The best order of 6 unequal ions in a linear harmonic trap

6 classical particles move on the x axis: 1 of kind A (charge q = 2, trap energy 0.5x²), 2 of kind B (charge q = 4, trap energy 0.5x²), 1 of kind C (charge q = 6, trap energy 0.5x²) and 2 of kind D (charge q = 9, trap energy 0.5x²). A pair at distance r adds qq′/r. Find the order in the ground state, and enclose its energy E₀.

Bounds, including the cost of other orders, are rounded outwards (lower ones down, upper ones up), and the closest rival's energy down and its slack up. Percentages come from the printed bounds.

Clusters first. Write each trap energy as kx²/2. The k total 6, so Lagrange's identity bounds the trap energy below by Σ_pairs kk′r²/12, and each pair can be minimized alone.
pair | number | energy | best r | minimum
AB | 2 | (1/12)r² + 8/r | 3.634 | 3.3019
AC | 1 | (1/12)r² + 12/r | 4.16 | 4.3267
AD | 2 | (1/12)r² + 18/r | 4.762 | 5.6696
BB | 1 | (1/12)r² + 16/r | 4.579 | 5.2415
BC | 2 | (1/12)r² + 24/r | 5.241 | 6.8683
BD | 4 | (1/12)r² + 36/r | 6 | 9.0000
CD | 2 | (1/12)r² + 54/r | 6.868 | 11.7933
DD | 1 | (1/12)r² + 81/r | 7.862 | 15.4536
So E₀ ≥ 116.28. The sum of a triple's three such pair energies has the minimum (certified as below) BAB 12.481 (×1), BAC 15.069 (×2), BAD 18.475 (×4), CAD 22.157 (×2), DAD 27.031 (×1), BBC 20.808 (×1), BBD 25.081 (×2), CBD 29.341 (×4), DBD 34.956 (×2), DCD 42.064 (×1). Each pair lies in 4 triples, and dividing the total by 4 gives E₀ ≥ 122.04. The 15 clusters of 4, divided by 6, give 128.87. The 6 clusters of 5, divided by 4, give 134.32.

In a fixed order each pair energy is convex in x′ − x, so it lies above its tangent at trial positions, a constant force qq′/r². The particles then decouple. With G the net force on one from the others, minimizing kx²/2 − Gx gives E ≥ E_trial − Σ (kx − G)²/(2k) for that whole order. Take DBBACD at −6.11, −2.78, −0.8, 0.72, 2.66, 6.31. For each later particle, a row gives the distance, the pair energy and the force on that particle.
D₁ | 3.33, 10.8108, 3.246 | 5.31, 6.7797, 1.277 | 6.83, 2.6354, 0.386 | 8.77, 6.1574, 0.702 | 12.42, 6.5217, 0.525
B₂ | 1.98, 8.0808, 4.081 | 3.5, 2.2857, 0.653 | 5.44, 4.4118, 0.811 | 9.09, 3.9604, 0.436
B₃ | 1.52, 5.2632, 3.463 | 3.46, 6.9364, 2.005 | 7.11, 5.0633, 0.712
A₄ | 1.94, 6.1856, 3.188 | 5.59, 3.22, 0.576
C₅ | 3.65, 14.7945, 4.053
particle | G | kx | slack
D₁ | −6.136 | −6.11 | 0.000338
B₂ | −2.735 | −2.78 | 0.00101
B₃ | −0.822 | −0.8 | 0.000242
A₄ | 0.738 | 0.72 | 0.000162
C₅ | 2.653 | 2.66 | 2.45×10⁻⁵
D₆ | 6.302 | 6.31 | 3.20×10⁻⁵
The rows' pair energies sum to 32.905 + 18.7387 + 17.2629 + 9.4056 + 14.7945, and the trap adds 46.5553. The minimum for DBBACD is therefore in [139.6601, 139.6620].

trial for DBBACD | lower | upper | gap/E₀
equal spacing 2.5 from −6.25, matched to the equilibrium | 76 | 149 | 52%
equilibrium rounded to 0.1 | 139.49 | 139.68 | 0.14%
equilibrium rounded to 0.01 | 139.6601 | 139.6620 | 0.0014%
equilibrium rounded to 0.001 | 139.661745 | 139.661779 | 2.4×10⁻⁵%
Measured from the final upper bound, the cluster bounds leave 17%, 13%, 7.7% and 3.8%.

The closest rival, DBABCD, taken at −6.01, −2.65, −1.02, 0.48, 2.78, 6.41, has the unbalanced forces 0.02, −0.058, 0.041, 0.003, 0.003, 0.002, so it can't go below its energy less its slack, 139.857 − 0.003 = 139.854. Certifying all 90 orders (up to reflection) at their equilibria, in interval arithmetic, took 0.2 s. The table has the lowest 14 and the highest two.
rank | order | spacings | E, at least
1 | DBBACD | 3.34, 1.98, 1.52, 1.94, 3.65 | 139.661776
2 | DBABCD | 3.35, 1.64, 1.50, 2.30, 3.63 | 139.856
3 | DBACBD | 3.35, 1.65, 1.76, 2.25, 3.34 | 140.94
4 | DABBCD | 3.03, 1.51, 1.87, 2.30, 3.62 | 141.52
5 | DACBBD | 3.05, 1.75, 2.17, 1.97, 3.32 | 142.48
6 | DABCBD | 3.03, 1.51, 2.15, 2.24, 3.33 | 142.72
7 | CDABBD | 3.34, 2.31, 1.54, 1.98, 3.34 | 144.66
8 | CDBABD | 3.32, 2.69, 1.50, 1.64, 3.35 | 144.98
9 | CBBADD | 2.71, 1.95, 1.54, 2.29, 4.03 | 145.50
10 | CBABDD | 2.73, 1.62, 1.48, 2.67, 4.00 | 146.05
11 | CDBBAD | 3.30, 2.70, 1.88, 1.51, 3.03 | 146.73
12 | CBDABD | 2.70, 2.55, 2.08, 1.68, 3.35 | 147.98
13 | CABBDD | 2.42, 1.47, 1.86, 2.68, 3.99 | 148.00
14 | CBADBD | 2.72, 1.66, 2.04, 2.59, 3.34 | 148.35
89 | ACDDBB | 1.61, 2.79, 3.24, 2.42, 2.11 | 172.71
90 | ABDDCB | 1.43, 2.35, 3.23, 2.85, 2.33 | 173.11
The first equilibrium's energy is at most 139.661777. So 139.661776 ≤ E₀ ≤ 139.661777, and the ground state is DBBACD. Any inequivalent order costs at least 0.19 more, about 0.14% of E₀.